Delsarte–Yudin bounds for 31 pure states on ℂP³ with the double-Gaussian potential exp(−2.5r²) − 0.25 exp(−0.625r²)

N = 31 pure states of a system with 4 levels act as classical particles. Unit vectors x and y have the distance r = √(1 − |⟨x,y⟩|²). The energy E sums exp(−2.5r²) − 0.25 exp(−0.625r²) over all 465 pairs, and E₀ is its minimum. Particles may coincide.

Bounds are rounded outwards (lower ones down, upper ones up). Gaps and the slack on the trial come from the printed bounds, and shares of the slack are rounded so that they add up.

Write exp(−2.5r²) − 0.25 exp(−0.625r²) as f(t), with t = |⟨x,y⟩|². The zonal polynomials of ℂP³ are P₁ = (4t − 1)/3, P₂ = (15t² − 10t + 1)/6, P₃ = (56t³ − 63t² + 18t − 1)/10, P₄ = (210t⁴ − 336t³ + 168t² − 28t + 1)/15, P₅ = (792t⁵ − 1650t⁴ + 1200t³ − 360t² + 40t − 1)/21, … By the addition theorem, each structure factor S_k = 1 + (2/31) Σ_pairs P_k(t) is a sum of squares. For h = Σ c_k P_k,
E = 480.5 c₀ − 15.5 h(1) + Σ_pairs (f − h) + 15.5 Σ_(k≥1) c_k S_k,
so E₀ ≥ 480.5 c₀ − 15.5 h(1) if h ≤ f and c₁, c₂, … ≥ 0. Numerically f = 0.0175 + 0.316 P₁ + 0.272 P₂ + 0.110 P₃ + 0.0286 P₄ + 0.00544 P₅ + 0.000811 P₆ + (9.90×10⁻⁵) P₇ + (1.02×10⁻⁵) P₈ + … No coefficient with 1 ≤ k ≤ 20 is below −10⁻⁵.

Linear programs find h, and interval arithmetic proves h ≤ f. The dual optimum (uncertified) gives a particle w partners at each contact point t, and its first negative S_k shows the least degree worth trying next.
degree | t (w) with w ≥ 0.01 | f(t) | lower bound | next S_k ≤ −0.002 (k ≤ 14) | seconds
1 | 0.225 (30) | −0.01 | −4.63 | S₂ = −1.5 | 0.04
2 | 0 (8.3), 0.311 (21.7) | −0.052, 0.016 | −1.233 | – | 0.04

The best of 300 descents has, numerically, 9 kinds of site, with t from 0 to 0.532. Its S_k start 0.0014, 0.013, 0.72, 1.9, 0.43, 1.1, 1.0, 1.0. Its verified energy gives −1.233 ≤ E₀ ≤ −1.036. Random positions average 8.156, so the correlation energy (the amount that the upper bound saves) is 9.192. Relative to the correlation energy, the gap is 39% at degree 1 and 2.1% at 2.

A short certificate is exactly
h = 0.01186 + 0.2724 P₁ + 0.1632 P₂,
with h ≤ f proved on 8 subintervals. It has h(1) = 0.44746 against f(1) = 0.75, so E₀ ≥ −1.237. Its slack on the trial is 0.201. From unrounded values, the S_k supply 19.4% of that, including S₁ (3.0%) and S₂ (16.4%). The table shares out the rest, assigning the trial's pairs to the nearest local minimum of f − h.
t | P₁, P₂ | f | h | pairs | share of slack
0 | −0.333, 0.167 | −0.05173 | −0.05174 | 134 | 24.7%
0.311 | 0.081, −0.11 | 0.01609 | 0.01609 | 331 | 55.9%

The same h gives E₀ ≥ 0.00593N² − 0.22373N for every N.
N | lower | upper
29 | −1.502 | −1.323
30 | −1.375 | −1.171
31 | −1.237 | −1.036
32 | −1.088 | −0.879
33 | −0.926 | −0.726